Testing second-order perturbation theory for a quartic potential on the line

A particle on the line has H = −d²/dx² + V with V = x⁴/5 (ħ²/2m = 1). E₀ is its lowest energy. Let C be the energy through second order in P = x⁴/5 − x². First order is too high and the second-order term is negative, which suggests E₀ ≥ C. Prove or refute this.

Bounds are rounded outwards (lower ones down, upper ones up). Gaps and percentages come from the rounded numbers as printed.

The ground state has no node, so work among even states. By symmetry all formulas are written for x > 0.

Without P the state is φ = e^(−x²/2), at energy 1. Averaging over the normalized φ², ⟨xⁿ⁺²⟩/⟨xⁿ⟩ = (n + 1)/2, so ⟨x²⟩ = 1/2, ⟨x⁴⟩ = 3/4, ⟨x⁶⟩ = 15/8 and ⟨x⁸⟩ = 105/16. Then the first order is ⟨x⁴/5 − x²⟩ = 3/20 − 1/2 = −7/20. The correction gφ solves −g″ + 2xg′ = −x⁴/5 + x² − 7/20, and matching powers gives g = 7x²/40 − x⁴/40. The second order is
  ⟨g(P + 7/20)⟩ = ⟨−x⁸/200 + 3x⁶/50 − 147x⁴/800 + 49x²/800⟩ = −21/640 + 9/80 − 441/3200 + 49/1600 = −11/400
so C = 1 − 7/20 − 11/400 = 249/400 = 0.6225.

Take ψ = (1 + x²/3)φ with φ = e^(−5x²/8), so that ψ′/φ = −5x³/12 − 7x/12. Averaging over the normalized φ², ⟨xⁿ⁺²⟩/⟨xⁿ⟩ = 2(n + 1)/5, so ⟨x²⟩ = 2/5, ⟨x⁴⟩ = 12/25, ⟨x⁶⟩ = 24/25 and ⟨x⁸⟩ = 336/125. Then
  norm = ⟨x⁴/9 + 2x²/3 + 1⟩ = 4/75 + 4/15 + 1 = 33/25
  kinetic = ⟨25x⁶/144 + 35x⁴/72 + 49x²/144⟩ = 1/6 + 7/30 + 49/360 = 193/360
  potential = ⟨x⁸/45 + 2x⁶/15 + x⁴/5⟩ = 112/1875 + 16/125 + 12/125 = 532/1875
and E₀ ≤ (193/360 + 532/1875)/(33/25) = 36893/59400 < 0.6211. That is less than C, so the claim is false.

A valid lower bound. For real W(x), integrating ‖ψ′ + Wψ‖² by parts gives H = A†A + U, with A = d/dx + W and U = V + W′ − W² (W(0) = 0 leaves no boundary term). As A†A ≥ 0, E₀ ≥ inf U, and a number lies under U if the difference can be written with no negative term. With W = bx² + ax, U = (1/5 − b²)x⁴ − 2abx³ − a²x² + 2bx + a, and inf U is largest near a = 0.553 and b = 0.158. For W = 5x²/32 + 9x/16,
  W′ = 5x/16 + 9/16 and W² = 25x⁴/1024 + 45x³/256 + 81x²/256
  U = 899x⁴/5120 − 45x³/256 − 81x²/256 + 5x/16 + 9/16
  U − 27/50 = (x − 6/5)²(899x²/5120 + 393x/1600 + 169/12000) + (37/6000)(x − 3/5)² ≥ 0
so E₀ ≥ 27/50 = 0.54.

So 0.5400 ≤ E₀ ≤ 0.6211, a gap of 13% of the zero-point energy. Numerically (uncertified) E₀ ≈ 0.62010. On the same scale the lower bound misses it by 13%, and the upper by 0.16%. C = 0.6225 lies above the numerical E₀ by 0.39% of that scale.